Weighted clusters for a Kitaev–Heisenberg-type model on the simplex-decorated square-octagon lattice, K = (−1, −1, −1, −1), J = 0.1

Spins 1/2 with Pauli matrices σ = (X, Y, Z) sit on the infinite square-octagon lattice with every site replaced by a fully connected group of sites, one for each of its bonds. Its 2D cell has twelve sites (A1 to A4, B1 to B8), and A4(0,−1) is A4 shifted by (0,−1) cells. Each cell's 18 bonds form four symmetry classes:
class 1, K₁ = −1: x-bonds A1–B1, A2–B4, A3–B5, A4–B6; y-bonds A1–B2, A2–B7, A3–B3, A4–B8 (making three-site paths)
class 2, K₂ = −1: z-bonds B1–B2, B3–B5, B4–B7, B6–B8 (making dimers)
class 3, K₃ = −1: x-bonds B2–B3, B7–B8; y-bonds B1–B4, B5–B6 (making dimers)
class 4, K₄ = −1: z-bonds A1–A4(0,−1), A2–A3(1,0) (making dimers)
H = Σ K σᵞᵢσᵞⱼ + J Σ σᵢ·σⱼ counts each bond once, with J = 0.1. Here γ is the bond's own axis. Bound the ground-state energy per site, e.

Bounds are rounded outwards (lower ones down, upper ones up), and a tiny safety margin can shift even round values. Unless stated otherwise, gaps and percentages come from the printed numbers.

Let k₁, k₂, k₃, k₄ be the means of ⟨σᵞσᵞ⟩ over each class and c₁, c₂, c₃, c₄ those of ⟨σ·σ⟩ over each class. Then e = −(2/3)k₁ − (1/3)k₂ − (1/3)k₃ − (1/6)k₄ + (1/15)c₁ + (1/30)c₂ + (1/30)c₃ + (1/60)c₄. A symmetry that permutes the bonds' axes permutes X, Y and Z with them, by a rotation that includes time reversal if the permutation is odd. One bond is diagonal in Bell states, with levels 0.7, 1.1, −0.9, −0.9. Term by term, e ≥ −(3/2) × 0.9 = −1.3500.

Any state bounds e from above. These repeat a unit along the given cell vectors, perhaps with commuting or disjoint gates on top, so that interval arithmetic can evaluate them on the infinite lattice.
optimized unit | repeated by | e ≤
twelve unentangled spins | (1,0) (0,1) | −0.55 + 10⁻⁶
twelve spins with 18 commuting gates exp(−iθSᶻSᶻ), one a bond, in local axes | (1,0) (0,1) | −0.6930
one 12-site cluster | (1,0) (0,1) | −0.7027
two 12-site clusters joined by four 4-site gates | (1,1) (1,−1) | −0.7045

For Anderson's cluster bound, spread one cell's total couplings, −8 for k₁, −4 for k₂, −4 for k₃, −2 for k₄, 0.8 for c₁, 0.4 for c₂, 0.4 for c₃ and 0.2 for c₄, over the matching terms in a cluster, to make an operator W. Averaged over its symmetry copies, ⟨W⟩ = 12e in the ground state, so e ≥ λ/12 for its lowest eigenvalue λ. The weights can be tuned, and other terms added with weights that cancel over equivalent places, since neither changes that average. These are four of 34 clusters tried with tuned weights, each the best trade-off of bound and simplicity in its size range, except IV, picked as a weaker contrast:
I, B1 with its three neighbours and three further sites: B1, B2, A1, B4, B3, B7, A4(0,−1)
II, B1 with its three neighbours and five further sites: B1, B2, A1, B4, B7, A2, B3, A4(0,−1), A3(1,0)
III, B1 with its three neighbours and seven further sites: B1, B2, A1, B4, B7, A2, B3, A4(0,−1), B8(0,−1), B6(0,−1), A3(1,0)
IV, a triangle with its three neighbours and five further sites: A1, B1, B2, A4(0,−1), B3, B4, B5, B7, B6, B8, A4

The table has certified lower bounds on e, with the number of free weights in brackets. The gap is from a row's best bound to the best trial state's energy, relative to that energy's magnitude, 0.7045.
cluster | sites | bonds by class | equal weights | tuned weights | added pair terms | gap | seconds
I | 7 | 2+2+2+1 | −0.8082 | −0.7556 (6) | −0.7540 (30) | 7.0% | 0.4
II | 9 | 4+2+2+2 | −0.7680 | −0.7423 (12) | −0.7374 (63) | 4.7% | 3
III | 11 | 6+3+2+2 | −0.7864 | −0.7339 (18) | −0.7299 (94) | 3.6% | 17
IV | 11 | 4+4+4+1 | −0.7955 | −0.7517 (8) | −0.7489 (44) | 6.3% | 8
On III, tuned weights close 64% of the gap from −0.7864 and added pair terms 4.9%. The 9 sites of II beat the 11 of IV by 0.0115.

Number the sites of IV from 1 to 11. Each row's terms share its weight evenly.
for | terms | equal weight | mean in a ground state of that W | tuned weight
k₁ | 1–2, 1–3 | −4 | 0.422 | −7.29
k₁ | 9–11, 10–11 | −4 | 0.665 | −0.71
k₂ | 2–3 | −1 | 0.606 | −2.97
k₂ | 5–7, 6–8 | −2 | 0.748 | −0.64
k₂ | 9–10 | −1 | 0.191 | −0.39
k₃ | 2–6, 3–5 | −2 | 0.459 | −3.4
k₃ | 7–9, 8–10 | −2 | 0.499 | −0.6
k₄ | 1–4 | −2 | 0.794 | −2
c₁ | 1–2, 1–3 | 0.4 | 0.016 | 0.69
c₁ | 9–11, 10–11 | 0.4 | 0.528 | 0.11
c₂ | 2–3 | 0.1 | 0.745 | 0.34
c₂ | 5–7, 6–8 | 0.2 | 0.705 | 0.04
c₂ | 9–10 | 0.1 | −0.597 | 0.02
c₃ | 2–6, 3–5 | 0.2 | 0.078 | 0.38
c₃ | 7–9, 8–10 | 0.2 | 0.305 | 0.02
c₄ | 1–4 | 0.2 | 0.735 | 0.2
Equal weights let k₂ be 0.191 on 9–10 but 0.748 on the equivalent 5–7. Tuning gives these two terms the weights −0.39 and −0.32, and both means become 0.518 in a mixture of the tuned W's lowest states. With these rounded weights, interval Cholesky factorization proves W ≥ −9.0201, so e ≥ −0.7517.

That optimum still tells apart operators that the lattice makes equivalent. Added terms equalize the sets (a), (b) and (c) in turn, each the best of up to four tried, using eight of the 36 further free weights.
set | added terms | mean just before its turn | weight
(a) | Z₂Z₁₀, Z₃Z₉ | 0.304 | −0.03
(a) | Z₅Z₆ | 0.566 | 0.03
(a) | Z₇Z₈ | 0.483 | 0
(b) | X₂X₅, Y₃Y₆ | −0.137 | −0.46
(b) | X₃X₇, Y₂Y₈ | −0.122 | 0.26
(b) | X₆X₁₀, Y₅Y₉ | 0.021 | 0.25
(b) | X₈X₉, Y₇Y₁₀ | −0.102 | −0.05
(c) | X₃X₆, Y₂Y₅ | 0.040 | 0.04
(c) | X₂X₈, Y₃Y₇ | −0.036 | −0.04
(c) | X₅X₉, Y₆Y₁₀ | −0.099 | −0.01
(c) | X₇X₁₀, Y₈Y₉ | 0.047 | 0.01
The 16 earlier weights are now −7.16, −0.84, −3.15, −0.36, −0.49, −3.28, −0.72, −2, 0.69, 0.11, 0.59, −0.24, 0.05, 0.36, 0.04, 0.2. With this rounding, W ≥ −8.9957, so e ≥ −0.7497, a gain of 0.002. With unrounded weights, the three steps bring 18%, 72% and 10% of the gain. The table's −0.7489 comes from a separate certificate, with all 44 free weights tuned to seven decimals.

The best lower bound is the table's entry for III with added pair terms, whose certificate isn't printed. So −0.7299 ≤ e ≤ −0.7045, which is 0.1545 to 0.1799 below the unentangled state's −0.55. Diagonalizing 12 sites with periods (1,0) (0,1) gives an uncertified −0.7187.
uncertified mean | optimum of cluster III | best trial state | difference × coefficient in e
k₁ | 0.4798 | 0.3629 | 0.0779
k₂ | 0.5014 | 0.6960 | −0.0649
k₃ | 0.5938 | 0.4222 | 0.0572
k₄ | 0.5838 | 0.7333 | −0.0249
c₁ | 0.2939 | −0.1122 | −0.0271
c₂ | 0.3362 | 0.8221 | 0.0162
c₃ | 0.4174 | 0.0162 | −0.0134
c₄ | 0.4577 | 0.7096 | 0.0042
The last column adds up to 0.0252, which differs from cluster III's gap of 0.0254 owing to rounding.

Retuning cluster III, without added terms, at other values of J gives these bounds, beside some of its uncertified means:
J | e ≥ | c₁ | c₂ | c₃ | c₄
−0.5 | −1.3895 | 0.91 | 0.89 | 0.91 | 0.92
−0.3 | −1.1259 | 0.85 | 0.82 | 0.86 | 0.87
−0.1 | −0.8907 | 0.68 | 0.63 | 0.77 | 0.76
0.3 | −0.6946 | −0.21 | 0.15 | −0.02 | 0.24
0.5 | −0.7501 | −0.32 | −0.35 | −0.32 | −0.35
0.9 | −1.2075 | −0.54 | −0.75 | −2.11 | −2.06
Used as a trial state at another J, the original ground state has energy e + ((2/3)c₁ + (1/3)c₂ + (1/3)c₃ + (1/6)c₄)(J − 0.1), which can't be below that row's bound. Since e ≤ −0.7045, J = 0.3 gives (2/3)c₁ + (1/3)c₂ + (1/3)c₃ + (1/6)c₄ ≥ (−0.6946 + 0.7045)/0.2 ≥ 0.049 and J = −0.1 gives (2/3)c₁ + (1/3)c₂ + (1/3)c₃ + (1/6)c₄ ≤ (−0.8907 + 0.7045)/(−0.2) ≤ 0.931.